Temple's inequality by Wick ordering in three dimensions

(a) A particle in three dimensions has H = −∇² + V with V = x⁴/4 + y²z²/2 + z⁴/5 − x²y/10 + x² + y² (ħ²/2m = 1). E₀ is its lowest energy. Enclose E₀ from the mean and variance of H in a Gaussian.
(b) As in (a), with V = x⁴/4 + y²z²/2 + z⁴/5 − x²y/10 + x² + 4y².

Bounds are rounded outwards (lower ones down, upper ones up), and energy variances are rounded up. Gaps and percentages come from the rounded numbers as printed.

(a) The ground state is unchanged by every reversal of coordinates that keeps V; let E₁ be the next such level. With V₀ = 121x²/100 + 361y²/400 + 9z²/25,
  V − V₀ = (1/4)(x² − y/5 − 1/2)² + (1/5)(z² + y/10 − 1)² + (1/2)(yz − z/25)² + x²/25 + (171/2000)(y − 10/171)² + 49z²/1250 − 719/2736
V₀'s first such excited state is the one that grows as y times its Gaussian, at 11/10 + 19/20 + 3/5 + 19/10 = 91/20, so E₁ ≥ 91/20 − 719/2736 > 21/5 = ρ. If E₁ ≥ ρ, then (H − E₀)(H − ρ) ≥ 0, so a state of mean energy η < ρ and variance σ² gives Temple's bounds η − σ²/(ρ − η) ≤ E₀ ≤ η.

If a Gaussian φ² gives x the variance α, the Wick powers :x²: = x² − α, :x³: = x³ − 3αx and :x⁴: = x⁴ − 6αx² + 3α² are orthogonal, with ⟨(:xⁿ:)²⟩ = n!αⁿ. Mixed powers are their products. In them, the constant term of Hφ/φ is η and the rest gives σ².

Take φ = e^(−x²/2 − y²/2 − z²/2), with variances (1/2, 1/2, 1/2). Then
  Hφ/φ = x⁴/4 + y²z²/2 + z⁴/5 − x²y/10 − z² + 3
    = (1/4):x⁴: + (1/2):y²z²: + (1/5):z⁴: − (1/10):x²y: + (3/4):x²: + (1/4):y²: − (3/20):z²: − (1/20):y: + 237/80
  σ² = (1/4)²(3/2) + (1/2)²(1/4) + (1/5)²(3/2) + (1/10)²(1/4) + (3/4)²(1/2) + (1/4)²(1/2) + (3/20)²(1/2) + (1/20)²(1/2) ≤ 0.544
with 52% of that from :x²:. So η = 237/80 and E₀ ≥ 237/80 − 0.544/(21/5 − 237/80) = 99907/39600 > 2.522.

Take φ = e^(−5x²/8 − 5y²/8 − z²/2), with variances (2/5, 2/5, 1/2). Then
  Hφ/φ = x⁴/4 + y²z²/2 + z⁴/5 − x²y/10 − 9x²/16 − 9y²/16 − z² + 7/2
    = (1/4):x⁴: + (1/2):y²z²: + (1/5):z⁴: − (1/10):x²y: + (3/80):x²: − (5/16):y²: − (1/5):z²: − (1/25):y: + 73/25
  σ² = (1/4)²(384/625) + (1/2)²(4/25) + (1/5)²(3/2) + (1/10)²(16/125) + (3/80)²(8/25) + (5/16)²(8/25) + (1/5)²(1/2) + (1/25)²(2/5) ≤ 0.193
with 31% of that from :z⁴:. So η = 73/25 and E₀ ≥ 73/25 − 0.193/(21/5 − 73/25) = 17723/6400 > 2.769.

So 2.769 ≤ E₀ ≤ 2.920, a gap of 5.2% of the zero-point energy. Numerically (uncertified) E₀ ≈ 2.8928. On the same scale the lower bounds 2.522 and 2.769 miss it by 13% and 4.3%, and the upper bounds 2.963 and 2.920 by 2.4% and 0.94%.

(b) With V₀ = x² + 225y²/64 + 49z²/64,
  V − V₀ = (1/4)(x² − y/5)² + (1/5)(z² − 245/128)² + y²z²/2 + 759y²/1600 − 12005/16384
V₀'s first such excited state is the one that grows as z² times its Gaussian, at 1 + 15/8 + 7/8 + 7/4 + 7/4 = 29/4, so E₁ ≥ 29/4 − 12005/16384 > 13/2 = ρ.

Take φ = e^(−x²/2 − y² − z²/2), with variances (1/2, 1/4, 1/2). Then
  Hφ/φ = x⁴/4 + y²z²/2 + z⁴/5 − x²y/10 − z² + 4
    = (1/4):x⁴: + (1/2):y²z²: + (1/5):z⁴: − (1/10):x²y: + (3/4):x²: + (1/4):y²: − (11/40):z²: − (1/20):y: + 39/10
  σ² = (1/4)²(3/2) + (1/2)²(1/16) + (1/5)²(3/2) + (1/10)²(1/8) + (3/4)²(1/2) + (1/4)²(1/8) + (11/40)²(1/2) + (1/20)²(1/4) ≤ 0.499
with 56% of that from :x²:. So η = 39/10 and E₀ ≥ 39/10 − 0.499/(13/2 − 39/10) = 9641/2600 > 3.708.

Take φ = e^(−5x²/8 − y² − z²/2), with variances (2/5, 1/4, 1/2). Then
  Hφ/φ = x⁴/4 + y²z²/2 + z⁴/5 − x²y/10 − 9x²/16 − z² + 17/4
    = (1/4):x⁴: + (1/2):y²z²: + (1/5):z⁴: − (1/10):x²y: + (3/80):x²: + (1/4):y²: − (11/40):z²: − (1/25):y: + 1543/400
  σ² = (1/4)²(384/625) + (1/2)²(1/16) + (1/5)²(3/2) + (1/10)²(2/25) + (3/80)²(8/25) + (1/4)²(1/8) + (11/40)²(1/2) + (1/25)²(1/4) ≤ 0.162
with 37% of that from :z⁴:. So η = 1543/400 and E₀ ≥ 1543/400 − 0.162/(13/2 − 1543/400) > 3.796.

So 3.796 ≤ E₀ ≤ 3.858, a gap of 1.6% of the zero-point energy. Numerically (uncertified) E₀ ≈ 3.8341. On the same scale the lower bounds 3.708 and 3.796 miss it by 3.3% and 0.99%, and the upper bounds 3.900 and 3.858 by 1.7% and 0.62%.